Frustration among eight commuting Pauli strings on four qubits

Each site has a spin ½ with Pauli matrices X, Y, Z, and a string is a product of these. Using the relations among its commuting terms, find the lowest eigenvalue E₀ of
  (a) H = 2X₁Y₃ − 5X₂Z₄ + 3Y₁X₂X₃ + 5Z₁X₂Z₃ + 5X₁Z₂X₄ − 2Y₁X₃Z₄ − 3Y₂Y₃Y₄ − 2Z₁Z₂X₃Y₄
  (b) H = −2X₁Z₃ + X₂Z₄ − Z₁X₂X₃ − 2X₁Y₂Y₄ + 2Z₁X₃Z₄ + 2Y₁Y₃Z₄ − Z₂Z₃X₄ − Y₁Y₂X₃X₄
  (c) H = −3X₁Y₃ + 3X₂Z₄ − 4Z₁X₂Z₃ + 5X₁Y₂Y₄ − 2X₁Z₂X₄ − 4Z₁Z₃Z₄ − 4Y₁Y₂Z₃X₄ + 2X₁X₂Y₃Z₄
  (d) H = −4Z₁X₃ + 5X₂X₄ − 2X₁X₂Z₃ + 2Y₁X₂Y₃ + 5Z₁Z₂Z₄ − 4Z₁Y₂Y₄ − 5Y₁Y₃X₄ + 2Z₂X₃Z₄

(a) Give each string the sign that H favours: g₁ = −X₁Y₃, g₂ = X₂Z₄, g₃ = −Y₁X₂X₃, g₄ = −Z₁X₂Z₃, g₅ = −X₁Z₂X₄, g₆ = Y₁X₃Z₄, g₇ = Y₂Y₃Y₄, g₈ = Z₁Z₂X₃Y₄. With the projectors uₖ = (1 − gₖ)/2,
  H = −27 + 4u₁ + 10u₂ + 6u₃ + 10u₄ + 10u₅ + 4u₆ + 6u₇ + 4u₈.

Where a product is −1, at least one factor is −1. Among the frustrated products are
  g₁g₃g₄ = (Z₁X₂Z₃)(−Z₁X₂Z₃) = −1, so u₁ + u₃ + u₄ ≥ 1
  g₂g₃g₆ = (−Y₁X₃Z₄)(Y₁X₃Z₄) = −1, so u₂ + u₃ + u₆ ≥ 1
  g₄g₇g₈ = (−Z₁Z₂X₃Y₄)(Z₁Z₂X₃Y₄) = −1, so u₄ + u₇ + u₈ ≥ 1
With weights 4, 2 and 4 they add up to 4u₁ + 2u₂ + 6u₃ + 8u₄ + 2u₆ + 4u₇ + 4u₈ ≥ 10. No coefficient exceeds H's, so E₀ ≥ −27 + 10 = −17.

The strings g₁, g₂, g₃ and g₅ are independent, so some state has g₁ = g₂ = g₅ = 1, g₃ = −1. In it
  g₄ = −g₁g₃ = 1
  g₆ = −g₂g₃ = 1
  g₇ = g₁g₂g₅ = 1
  g₈ = g₂g₃g₅ = −1
It pays for g₃ and g₈, and has energy −27 + 6 + 4 = −17. The bounds meet, so E₀ = −17.

(b) Let g₁ = X₁Z₃, g₂ = −X₂Z₄, g₃ = Z₁X₂X₃, g₄ = X₁Y₂Y₄, g₅ = −Z₁X₃Z₄, g₆ = −Y₁Y₃Z₄, g₇ = Z₂Z₃X₄, g₈ = Y₁Y₂X₃X₄. Then
  H = −12 + 4u₁ + 2u₂ + 2u₃ + 4u₄ + 4u₅ + 4u₆ + 2u₇ + 2u₈.

Among the frustrated products are
  g₄g₅g₈ = (−Y₁Y₂X₃X₄)(Y₁Y₂X₃X₄) = −1, so u₄ + u₅ + u₈ ≥ 1
  g₃g₄g₆g₇ = (−Y₁Z₂X₃Y₄)(−Y₁Y₃Z₄)(Z₂Z₃X₄) = (−Z₂Z₃X₄)(Z₂Z₃X₄) = −1, so u₃ + u₄ + u₆ + u₇ ≥ 1
With weights 2 and 2 they add up to 2u₃ + 4u₄ + 2u₅ + 2u₆ + 2u₇ + 2u₈ ≥ 4, so E₀ ≥ −12 + 4 = −8.

The strings g₁, g₂, g₃ and g₄ are independent, so some state has g₁ = g₂ = g₃ = g₄ = 1. In it
  g₅ = g₂g₃ = 1
  g₆ = g₁g₂g₃ = 1
  g₇ = −g₁g₂g₄ = −1
  g₈ = −g₂g₃g₄ = −1
It pays for g₇ and g₈, and has energy −12 + 2 + 2 = −8. The bounds meet, so E₀ = −8.

(c) Let g₁ = X₁Y₃, g₂ = −X₂Z₄, g₃ = Z₁X₂Z₃, g₄ = −X₁Y₂Y₄, g₅ = X₁Z₂X₄, g₆ = Z₁Z₃Z₄, g₇ = Y₁Y₂Z₃X₄, g₈ = −X₁X₂Y₃Z₄. Then
  H = −27 + 6u₁ + 6u₂ + 8u₃ + 10u₄ + 4u₅ + 8u₆ + 8u₇ + 4u₈.

Among the frustrated products are
  g₂g₃g₆ = (−Z₁Z₃Z₄)(Z₁Z₃Z₄) = −1, so u₂ + u₃ + u₆ ≥ 1
  g₄g₆g₇ = (−Y₁Y₂Z₃X₄)(Y₁Y₂Z₃X₄) = −1, so u₄ + u₆ + u₇ ≥ 1
With weights 6 and 2 they add up to 6u₂ + 6u₃ + 2u₄ + 8u₆ + 2u₇ ≥ 8, so E₀ ≥ −27 + 8 = −19.

The strings g₁, g₂, g₃ and g₄ are independent, so some state has g₁ = g₂ = g₃ = g₄ = 1. In it
  g₅ = g₂g₄ = 1
  g₆ = −g₂g₃ = −1
  g₇ = g₂g₃g₄ = 1
  g₈ = g₁g₂ = 1
It pays for g₆, and has energy −27 + 8 = −19. The bounds meet, so E₀ = −19.

(d) Let g₁ = Z₁X₃, g₂ = −X₂X₄, g₃ = X₁X₂Z₃, g₄ = −Y₁X₂Y₃, g₅ = −Z₁Z₂Z₄, g₆ = Z₁Y₂Y₄, g₇ = Y₁Y₃X₄, g₈ = −Z₂X₃Z₄. Then
  H = −29 + 8u₁ + 10u₂ + 4u₃ + 4u₄ + 10u₅ + 8u₆ + 10u₇ + 4u₈.

Among the frustrated products are
  g₁g₃g₄ = (Y₁X₂Y₃)(−Y₁X₂Y₃) = −1, so u₁ + u₃ + u₄ ≥ 1
  g₂g₅g₆ = (−Z₁Y₂Y₄)(Z₁Y₂Y₄) = −1, so u₂ + u₅ + u₆ ≥ 1
With weights 4 and 8 they add up to 4u₁ + 8u₂ + 4u₃ + 4u₄ + 8u₅ + 8u₆ ≥ 12, so E₀ ≥ −29 + 12 = −17.

The strings g₁, g₂, g₃ and g₅ are independent, so some state has g₁ = g₂ = g₅ = 1, g₃ = −1. In it
  g₄ = −g₁g₃ = 1
  g₆ = −g₂g₅ = −1
  g₇ = −g₁g₂g₃ = 1
  g₈ = g₁g₅ = 1
It pays for g₃ and g₆, and has energy −29 + 4 + 8 = −17. The bounds meet, so E₀ = −17.